A donor in a parabolic well and a perpendicular magnetic field

The confinement has ω_z = 0.1, and B = 0.5 lies along z. In effective atomic units and without spin, H = ½(p + A)² + 0.005z² − 1/r, with A = (−0.25y, 0.25x, 0). Enclose E, the lowest level with L_z = m = −3 and odd parity under z → −z, in the 3D continuum.

Bounds, including intermediate ones, are rounded outwards (lower ones down, upper ones up), and each ε up to which W ≥ 0 is proved is rounded down. Gaps and percentages come from the printed numbers.

In this sector H = H₀ − 1/r with H₀ = ½p² + 0.03125ρ² + 0.005z² − 0.75, where ρ² = x² + y². Its transverse frequency is 0.25. Its spectrum in the sector starts at E₀ = 4·0.25 + 1.5·0.1 − 0.75 = 0.4.

Dropping the harmonic terms leaves the Coulomb level n = 5, so E ≥ −1/50 − 0.75. By the diamagnetic inequality in the half-space z > 0, 0.29(p + A)² − 1/r ≥ −0.125/0.58. The rest of H is at least 0.2022, so E ≥ −0.0134. The tangent 0.03125ρ² ≥ 0.7321 − 4.28875/ρ² turns |m| = 3 into 0.65 and n into 2.65, so dropping the well in z, E ≥ −0.0891. Giving 0.085p² to the attraction puts its level n = 5 at −0.02/0.17. Then H₀ − 0.085p² starts at 1.15·√0.83 − 0.75 ≥ 0.2976. Together, E ≥ 0.1799. From above, the trial function r⁴ e^(−λr) with nℓ = 5g has ⟨H⟩ = 0.5λ² − 0.2λ − 0.75 + 0.795/λ², and λ = 1.2 gives E ≤ 0.2821.

To prove E ≥ ε, show that H − ε has no negative eigenvalue. For a share t of the kinetic energy, write H − ε = [t(p² + λ²)/2 − 1/r] + W. The bracket is diagonal in the Sturmians, which are Coulomb functions with the common exponent λ and ⟨1/r⟩ = 1. Its entries are tλn − 1, with n = radial nodes + ℓ + 1, so only the first few are negative. If W ≥ 0, then W ≥ WP(PWP)⁻¹PW for any projector P (Aronszajn), and with P on a few Sturmians that leaves a finite matrix. For one function φ, with w = ⟨s, Wφ⟩ on each Sturmian s, the determinant changes sign, so that one negative eigenvalue is lifted, if ⟨φ, Wφ⟩ + Σw²/(tλn − 1) < 0. Sturmians left out of a table have w = 0.

Take t = 0.1453, λ = 1.3 and ε = 0.19. Then H₀ − 0.07265p² starts at 1.15·√0.8547 − 0.75 ≥ 0.31317. That is at least ε + tλ²/2 = 0.3127785, so W ≥ 0. For the single Sturmian φ with nℓ = 5g,
  Wφ = [5.55555/r − 1.785 + 0.03125ρ² + 0.005z²]φ.
The table has each operator's element between s and φ at λ = 1. By scaling, w is their sum with the weights −1.785/1.3 ≈ −1.373077, 0.03125/1.3³ ≈ 0.01422394 and 0.005/1.3³ ≈ 0.002275831, plus 5.55555 for s = φ.
s (nℓ) | overlap | ρ² | z² | w | tλn − 1 | w²/(tλn − 1)
5g | 5 | 120 | 45 | 0.49945 | −0.05555 | −4.4906
6g | −√10/2 | −36√10 | −27√10/2 | 0.45459 | 0.13334 | 1.5498
7g | 0 | 72√55/11 | 27√55/11 | 0.73189 | 0.32223 | 1.6624
7i | 0 | −42√110/11 | 42√110/11 | −0.47847 | 0.32223 | 0.71047
8g | 0 | −12√55/11 | −9√55/22 | −0.12198 | 0.51112 | 0.029111
8i | 0 | 6√385/11 | −6√385/11 | 0.12788 | 0.51112 | 0.031995
The last column and ⟨φ, Wφ⟩ = 0.49945 add up to −0.0074 < 0. That lifts the bracket's only negative entry, so E ≥ 0.19.

Now P takes all Sturmians with n ≤ N. The upper bound is Rayleigh–Ritz's in the same shells, with its own λ, and both are checked in interval arithmetic.
N | functions | λ | t | lower | upper | gap/binding | seconds, given λ
5 | 1 | 1.3 | 0.1453 | 0.1900 | 0.283 | 0.46 | 0.01
6 | 2 | 1.6 | 0.111 | 0.1922 | 0.249 | 0.28 | 0.01
7 | 4 | 1.3 | 0.1424 | 0.1945 | 0.212 | 0.086 | 0.01
9 | 9 | 1.5 | 0.1189 | 0.19568 | 0.1988 | 0.015 | 0.01
11 | 16 | 1.5 | 0.1186 | 0.196173 | 0.19657 | 0.0019 | 0.02
14 | 30 | 2 | 0.07876 | 0.1962566 | 0.196281 | 1.2e-4 | 0.02
18 | 56 | 2 | 0.07876 | 0.19626278 | 0.19626315 | 1.8e-6 | 0.03
24 | 110 | 2 | 0.078 | 0.1962630416 | 0.1962630429 | 6.4e-9 | 0.02
The binding energy obeys 0.2037369571 ≤ E₀ − E ≤ 0.2037369584, and relative gaps use its lower end. The earlier lower bounds fall short of the best upper one by 474% (free atom), 103% (diamagnetic inequality), 140% (tangent), 8.0% (shared kinetic energy) and 3.1% (one-function projection). For a host like GaAs (mass 0.067, permittivity 12.5) the energy unit is 11.7 meV, so this level lies about 2.38 meV below E₀ at 3.38 T.

Keeping only the lowest angular momenta, at N = 14 and the same λ, with t searched afresh:
max ℓ | its weight in ψ at N = 24 (uncertified) | lower | upper
4 | 0.8747 | 0.1919 | 0.237
6 | 0.1135 | 0.19593 | 0.2024
8 | 0.0108 | 0.196237 | 0.19705
10 | 8.9e-4 | 0.1962561 | 0.196352

At N = 14 and λ = 2, a small t leaves more Sturmians with tλn < 1, and a large t makes W ≥ 0 fail sooner:
t | 1/(tλ) | W ≥ 0 is proved up to ε = | lower
0.008 | 62.5 | 0.3793 | none found
0.02 | 25.0 | 0.3484 | none found
0.04 | 12.5 | 0.2967 | 0.1949
0.07876 | 6.35 | 0.19626 | 0.1962566
0.15 | 3.33 | 0.0102 | 0.010

The best Ritz function's moments (uncertified), with the first trial's in brackets, are ⟨1/r⟩ ≈ 0.212 (0.240), ⟨ρ²⟩ ≈ 15.0 (16.7) and ⟨z²⟩ ≈ 11.5 (6.25).

Other levels, bounded the same way:
sector | level | lower | upper | level − E ≥ | ≤
m = 0, even in z | 1 | −0.44294 | −0.44293 | −0.63921 | −0.63919
m = 0, odd in z | 1 | 0.06797 | 0.06798 | −0.12830 | −0.12828
m = −1, even in z | 1 | −0.08770 | −0.08769 | −0.28397 | −0.28395

The sector's lowest level of H + gρ² is concave in g, and its slope is the mean ⟨ρ²⟩. So the chords between lower bounds at ±g and E ≤ 0.1962630429 enclose that mean.
g | lower at g | lower at −g | mean ≥ | ≤
0.009 | 0.3231648252 | 0.0505704703 | 14.1 | 16.2
0.0009 | 0.2096704870 | 0.1826722994 | 14.89 | 15.11
0.00009 | 0.1976119087 | 0.1949123420 | 14.987 | 15.008
The magnetic moment is −dE/dB = 1.5 − 0.125⟨ρ²⟩, so it lies between −0.3760 and −0.3733.